A biaxial molecular magnet of spin 17/2 in a field along its hard axis: bounds from sums of squares

A giant spin has the anisotropy D S_z² + E′(S_x² − S_y²), with D = 1 and E′ = 0.2, so that y is its easy axis and z its hard one. The Zeeman field is (0, 0, 8). On the 18 states of S = 17/2, with [S_x, S_y] = iS_z,
H = 0.2 S_x² − 0.2 S_y² + S_z² − 8 S_z.
Bound the lowest eigenvalue E.

Bounds are rounded outwards (lower ones down, upper ones up). Gaps and percentages come from the printed numbers, unless stated otherwise.

A coherent state along the unit vector n has ⟨S_x²⟩ = 68 n_x² + 4.25, so ⟨H⟩ = 13.6 n_x² − 13.6 n_y² + 68 n_z² − 68 n_z + 4.25. At n = (0, √0.8236, 0.42), E ≤ −23.515. At the unrounded minimum the curvatures of ⟨H⟩/S are 6.4000 and 15.867, so harmonic fluctuations would lower its −23.5167 by (√15.867 − √6.4000)²/4, to −24.0449 (uncertified). With m the projection on the unrounded best n, the states m = 15/2 and 13/2 lie 11.1 and 21.3 above m = 17/2, and |⟨17/2|H|13/2⟩| ≈ 3.45. Mixing m ≥ 13/2 gives E ≤ −24.0758, m ≥ 9/2 gives E ≤ −24.1240 and m ≥ 1/2 gives E ≤ −24.1334.

Berezin–Lieb. H is an integral over coherent-state projectors, which resolve the identity, of a function found by S_x → 9.5 n_x and S_x² → 9.5·10 n_x² − 4.75. So E is at least that function's minimum on the sphere. The function is 19 n_x² − 19 n_y² + 95 n_z² − 76 n_z − 4.75. Adding 19 (n² − 1) and completing squares, E ≥ −4.75 − 19 − 38²/114 ≥ −36.417.

Real squares. Adding 0.2 times the Casimir S_x² + S_y² + S_z² = 80.75 gives H + 16.15 = 0.4 S_x² + 1.2 S_z² − 8 S_z. Completing each square, E ≥ −16.15 − 4²/1.2 ≥ −29.484. Equality would need the sharp values S_x = 0 and S_z ≈ 3.33, against ΔS_x ΔS_y ≥ |⟨S_z⟩|/2 ≈ 1.665.

Complex squares are positive too, and bring in the commutators:
A = 0.4003 S_x + 0.01 iS_y, A†A = 0.16024009 S_x² + 0.0001 S_y² − 0.004003 S_z,
B = 1.2003 S_z − 3.995, B†B = 1.44072009 S_z² − 9.590397 S_z + 15.960025.
With 0.2003 times the Casimir,
H + 16.174225 = 0.4003 S_x² + 0.0003 S_y² + 1.2003 S_z² − 8 S_z = A†A/0.4003 + B†B/1.2003 + r S_y² − 3.995²/1.2003,
where r = 0.0003 − 0.01²/0.4003 ≈ 5.0×10⁻⁵ > 0. So E ≥ −16.174225 − 3.995²/1.2003 ≥ −29.471.

Diagonalization gives E ≤ −24.1338, which is about 0.617 below the best coherent state's −23.5167. Gaps are shares of that 0.617. The ground state's unrounded moments give ⟨A†A/0.4003⟩ ≈ 2.8, ⟨B†B/1.2003⟩ ≈ 2.6 and ⟨r S_y²⟩ ≈ 0.0030. The harmonic estimate is too high by 14%. The best sums of squares of polynomials of degree d in the spin give these bounds, beside the (uncertified) moments of their dual solutions. Each row has its own certificate, which isn't printed, so d = 1 can beat the rounded squares above.
d | operators | E ≥ | gap | ⟨S_x²⟩ | ⟨S_y²⟩ | ⟨S_z²⟩ | ⟨S_z⟩ | time
1 | 4 | −29.4674 | 864% | 0.04 | 69.63 | 11.08 | 3.33 | 20 ms
2 | 9 | −24.1851 | 8.3% | 7.28 | 59.62 | 13.85 | 3.45 | 70 ms
3 | 16 | −24.1371 | 0.53% | 6.97 | 59.70 | 14.08 | 3.46 | 0.2 s
4 | 25 | −24.1352 | 0.23% | 6.96 | 59.71 | 14.09 | 3.46 | 0.5 s
exact | – | −24.1339 | – | 6.93 | 59.71 | 14.11 | 3.46 | –

For other spins, with the linear terms multiplied by S/8.5, the energy, that scale and each method's gap are below. The row S = 17/2 uses the figures above, and the others unrounded ones.
S | E ≤ | scale | Berezin–Lieb | real squares | d = 1 | d = 2
2 | −0.975 | 0.391 | 832% | 246% | 243% | 0.19%
4 | −4.562 | 0.388 | 1577% | 616% | 612% | 2.4%
17/2 | −24.133 | 0.617 | 1991% | 867% | 864% | 8.3%
17 | −103.762 | 1.21 | 1957% | 888% | 887% | 3.9%
34 | −429.725 | 2.41 | 1935% | 897% | 896% | 1.9%